A lower bound from overlapping impurity models for a 10-site piece of the triangular lattice in the attractive Hubbard model

The sites, with one orbital each, lie on a triangular grid:

   1
 2   3   4   5
       6       7
         8   9  10

The 13 nearest-neighbour bonds are 1–2–3–4–5, 8–9–10, 1–3, 3–6, 4–6, 5–7, 6–8, 7–9 and 7–10. The Hamiltonian is H = −t Σ hᵢⱼ + U Σ nᵢ↑nᵢ↓, where hᵢⱼ = Σσ (c†ᵢσ cⱼσ + h.c.) hops along a bond. Here t = 1 and U = −2, so energies are in units of t.

We bound E₀, the lowest energy of this finite lattice model with six electrons, by writing H as small impurity models plus free electrons.

Bounds are rounded outwards (lower ones down, upper ones up, after a tiny safety margin that can shift even round values). Gaps and their percentages come from the printed numbers.

The one-electron levels are −2.770, −2.248, −1.235, −1, 0.235, 1 (twice), 1.248, 1.770 and 2, so six free electrons close a shell below a gap of 0.235. The best determinant found gives −14.501 and a Lanczos vector of spin 0 over 14,400 determinants gives E₀ ≤ −14.964. The difference, 0.463, serves as the correlation energy.

Let P be the spin-summed density matrix of free electrons at a temperature τ. For τ = 0.5, the best of seven tried for single sites, the chemical potential is −1.10 and the occupations, each rounded from its full value, are 1.93, 1.82, 1.13, 0.90, 0.13, 0.03 (×2), 0.02, 0.01 and under 0.01. In P, site i is tied to just one other orbital, its bath fᵢ ∝ Σ Pᵢⱼcⱼ over j ≠ i. Since −2n↑n↓ = −(n − 1)² − (n − 1), we take from H, for each site, the two-orbital piece −(nᵢ − 1)² − vΣσ(c†ᵢσfᵢσ + h.c.) + a(nᵢ − 1) + b(Σσ f†ᵢσfᵢσ − 1), with fᵢ normalized. What remains has no interaction, and the lowest energies of all the parts add up to a lower bound, although the fᵢ overlap. A piece's lowest energy is taken over all electron numbers. Below, fᵢ is row i of 100P, rounded and without its smallest entries, for the first of the equivalent sites; v, a and b are tuned; and the slack is the piece's mean in the symmetry-averaged trial state less its bound.

sites | fᵢ ∝ | v | a | b | energy ≥ | slack
1, 2 | 52c₂ + 47c₃ + 5c₄ − 5c₅ + 5c₆ − 5c₈ | 0.56 | 0.51 | 0.27 | −1.7801 | 0.099
3 | 47c₁ + 47c₂ + 42c₄ + 42c₆ + 8c₅ + 8c₈ − 4c₇ − 4c₉ − 4c₁₀ | 1.04 | 0.5 | 0.26 | −2.6608 | 0.041
4, 6 | 47c₆ + 42c₃ + 39c₅ + 9c₈ + 8c₇ + 5c₁ + 5c₂ − 5c₉ − 5c₁₀ | 0.52 | 0.41 | 0.27 | −1.6801 | 0.111
5, 8 | 39c₄ + 38c₇ + 13c₁₀ + 9c₆ + 8c₃ + 8c₉ − 6c₈ − 5c₁ − 5c₂ | 0.39 | 0.32 | 0.15 | −1.4739 | 0.039
7, 9 | 51c₁₀ + 50c₉ + 38c₅ + 8c₄ + 8c₈ − 5c₆ − 4c₃ | 0.64 | 0.52 | 0.37 | −1.8915 | 0.033
10 | 51c₇ + 51c₉ + 13c₅ + 13c₈ − 5c₄ − 5c₆ − 4c₃ | 0.64 | 0.51 | 0.16 | −1.9623 | 0.029

The 10 pieces add up to at least −18.2743. H's one-body matrix less theirs has eigenvalues e = −1.866, −1.404, −1.007, −1.004, −0.939, −0.567, −0.490, −0.478, 0.142 and 0.543, and the remainder is Σ e(n − 1) over those orbitals, plus (U/2)(6 − 10) = 4. With 6 electrons Σ e(n − 1) is at least −1.484, so E₀ ≥ 4 − 1.484 − 18.2743 = −15.7583. The 10 pieces' slacks add up to 0.634, which is 80% of the 0.7943 between this and the upper bound. The pieces take so much hopping that the gap at the Fermi level shrinks from 0.235 to almost nothing in the remainder.

With P unrounded, τ sets how far the baths reach. A piece can also be a bond with its baths (orthogonalized to it and each other), any one-body terms and tuned shares of U. Each bound is found and verified in about 0.2 s for sites and 0.8 s for bonds, and gaps are shares of the correlation energy.

τ | neighbours' share of Σ Pᵢⱼ², i ≠ j | E₀ ≥ from 10 sites | gap | E₀ ≥ from 13 bonds | gap
0.1 | 91% | −16.131 | 252% | −15.230 | 57%
0.2 | 93% | −15.851 | 192% | −15.262 | 64%
0.3 | 94% | −15.756 | 171% | −15.265 | 65%
0.5 | 95% | −15.733 | 166% | −15.249 | 62%
0.7 | 97% | −15.755 | 171% | −15.236 | 59%
1 | 98% | −15.787 | 178% | −15.242 | 60%
2 | 99% | −15.808 | 182% | −15.272 | 67%

At τ = 0.1, the 17 connected triples with their baths (up to six orbitals, 38 s) give E₀ ≥ −15.029, a gap of 14%. Without baths, the bounds and gaps are −18.508 (765%) for sites, −16.930 (425%) for bonds, −15.979 (219%) for triples and −15.509 (118%) for connected sets of four. At best, −15.029 ≤ E₀ ≤ −14.964. At other U, the best of those temperatures give:

U | best determinant | E₀ ≤ | τ | E₀ ≥ from sites | gap | τ | E₀ ≥ from bonds | gap
−0.5 | −12.9987 | −13.0265 | 0.1 | −13.1780 | 545% | 0.1 | −13.0672 | 146%
−1 | −13.494 | −13.607 | 0.2 | −14.017 | 363% | 0.1 | −13.716 | 96%
−4 | −17.021 | −18.435 | 2 | −19.499 | 75% | 1 | −18.879 | 31%
−8 | −26.423 | −27.689 | 2 | −28.717 | 81% | 2 | −28.086 | 31%